A particle in a polyiamond of 39 triangles

·· ·· ·· ·· ▲A ·· ▲B ▼C ·· ·· ··
·· ▲D ▼E ▲F ▼G ▲H ▼I ▲J ▼K ▲L ▼M
▲N ▼O ▲P ▼Q ▲R ▼S ▲T ▼U ▲V ▼W ··
▼X ·· ▼Y ▲Z ▼a ▲b ▼c ▲d ▼e ▲f ▼g
·· ▼h ▲i ▼j ·· ▼k ▲l ▼m ·· ·· ··

These equilateral triangles of side 1 are joined along their common edges. Bound the lowest eigenvalue λ₁ of the continuum −∇² with hard walls. How fast do the bounds converge?

Bounds are rounded outwards (lower ones down, upper ones up), and the tabulated levels μ are rounded down. Gaps and errors come from the printed numbers.

The area is 39√3/4, so Faber–Krahn gives λ₁ ≥ 1.075. Along the three lattice directions, chord lengths ℓ are at most (5, 5, 4) in H, I, R, S and a; (5, 4, 4) in J, T, U, V, b, c, d and e; (5, 5, 3) in Z. Each chord costs at least π²/ℓ², |∇ψ|² is 2/3 of the three squared derivatives' sum, and no triangle, listed or not, has a smaller Σ1/ℓ² than the first, so λ₁ ≥ (2π²/3)(1/25 + 1/25 + 1/16) ≥ 0.9376.

Crouzeix–Raviart functions are linear on each triangle and match only at edge midpoints. Their lowest level μ obeys μu = 16u − 4s, where s sums u over the other edges of an edge's two triangles. By Collatz–Wielandt, the largest s/u for any positive u on the 46 inner edges bounds μ from below:

edge | u | s | s/u ≤
AG | 33 | 54 + 67 = 121 | 3.667
BC | 11 | 38 | 3.455
BI | 38 | 11 + 69 + 59 = 139 | 3.658
DE | 15 | 18 + 36 = 54 | 3.600
DO | 18 | 15 + 16 + 35 = 66 | 3.667
EF | 36 | 15 + 54 + 63 = 132 | 3.667
FG | 54 | 33 + 36 + 63 + 67 = 199 | 3.686
FQ | 63 | 36 + 54 + 58 + 81 = 229 | 3.635
GH | 67 | 33 + 54 + 69 + 89 = 245 | 3.657
HI | 69 | 38 + 67 + 89 + 59 = 253 | 3.667
HS | 89 | 67 + 69 + 95 + 97 = 328 | 3.686
IJ | 59 | 38 + 69 + 40 + 68 = 215 | 3.645
JK | 40 | 59 + 68 + 19 = 146 | 3.650
JU | 68 | 59 + 40 + 86 + 65 = 250 | 3.677
KL | 19 | 40 + 11 + 18 = 69 | 3.632
LM | 11 | 19 + 18 = 37 | 3.364
LW | 18 | 19 + 11 + 36 = 66 | 3.667
NO | 16 | 18 + 5 + 35 = 58 | 3.625
NX | 5 | 16 | 3.200
OP | 35 | 18 + 16 + 58 + 34 = 126 | 3.600
PQ | 58 | 63 + 35 + 34 + 81 = 213 | 3.673
PY | 34 | 35 + 58 + 32 = 125 | 3.677
QR | 81 | 63 + 58 + 95 + 82 = 298 | 3.680
RS | 95 | 89 + 81 + 82 + 97 = 349 | 3.674
Ra | 82 | 81 + 95 + 57 + 69 = 302 | 3.683
ST | 97 | 89 + 95 + 86 + 87 = 357 | 3.681
TU | 86 | 68 + 97 + 87 + 65 = 317 | 3.687
Tc | 87 | 97 + 86 + 72 + 66 = 321 | 3.690
UV | 65 | 68 + 86 + 36 + 49 = 239 | 3.677
VW | 36 | 18 + 65 + 49 = 132 | 3.667
Ve | 49 | 65 + 36 + 49 + 29 = 179 | 3.654
YZ | 32 | 34 + 57 + 27 = 118 | 3.688
Za | 57 | 82 + 32 + 27 + 69 = 210 | 3.685
Zj | 27 | 32 + 57 + 9 = 98 | 3.630
ab | 69 | 82 + 57 + 72 + 43 = 254 | 3.682
bc | 72 | 87 + 69 + 43 + 66 = 265 | 3.681
bk | 43 | 69 + 72 + 16 = 157 | 3.652
cd | 66 | 87 + 72 + 49 + 35 = 243 | 3.682
de | 49 | 49 + 66 + 35 + 29 = 179 | 3.654
dm | 35 | 66 + 49 + 14 = 129 | 3.686
ef | 29 | 49 + 49 + 8 = 106 | 3.656
fg | 8 | 29 | 3.625
hi | 3 | 9 | 3.000
ij | 9 | 27 + 3 = 30 | 3.334
kl | 16 | 43 + 14 = 57 | 3.563
lm | 14 | 35 + 16 = 51 | 3.643

So μ ≥ 16 − 4×107/29 = 36/29, from Tc. Liu's bound 1/λ₁ ≤ 1/μ + (0.1893h)² allows for what such functions miss on triangles of side h. With h = 1 it gives λ₁ ≥ 1.188. From above, take a continuous piecewise linear ψ with these values on the lattice with h = 1/2, where dots lie on the wall:

                     ·       ·   ·   ·
                   ·   ·   ·   1   ·
         ·   ·   ·   3   ·   4   ·   ·   ·   ·   ·
       ·   3   6   8  10  10   9   6   4   1   ·
     ·   3   7  11  15  16  16  13   8   4   ·
   ·   2   5  10  15  18  19  17  12   6   ·
 ·   0   ·   6  11  15  18  18  14   8   ·   ·   ·
   ·   ·   ·   5   9  12  14  13   8   3   1   ·
     ·   ·   ·   3   ·   7   9   6   ·   ·   ·
       ·   0   1   ·   ·   4   3   ·
         ·   ·   ·       ·   ·   ·

With Σψ² = 5322 and Σψψ′ = 14316 over neighbouring pairs, λ₁ ≤ 32(15966 − 14316)/(15966 + 14316) ≤ 1.744. On finer meshes, the same two methods give:

h | edges | μ | lower | upper | gap/upper | time
1/2 | 209 | 1.4673 | 1.4482 | 1.7297 | 16% | 20 ms
1/4 | 886 | 1.53359 | 1.5283 | 1.6359 | 6.6% | 30 ms
1/8 | 3644 | 1.56107 | 1.55970 | 1.60247 | 2.7% | 0.1 s
1/16 | 14776 | 1.572508 | 1.57216 | 1.58967 | 1.1% | 1.3 s (also bounding λ₂ to λ₅)

Given λ₂ ≥ 3.2 from the last mesh, Lehmann–Goerisch with 3901 quartic functions narrows this to 1.580823 ≤ λ₁ ≤ 1.580904.

Against λ₁ ≈ 1.58086, halving h divides the lower bound's error by 2.52, 2.48 and 2.43 in turn, and the upper bound's by 2.70, 2.55 and 2.45. The widest corners are 300°, where ψ grows as r^(3/5), so the factor should tend to 2^(6/5) = 2.30 rather than 4.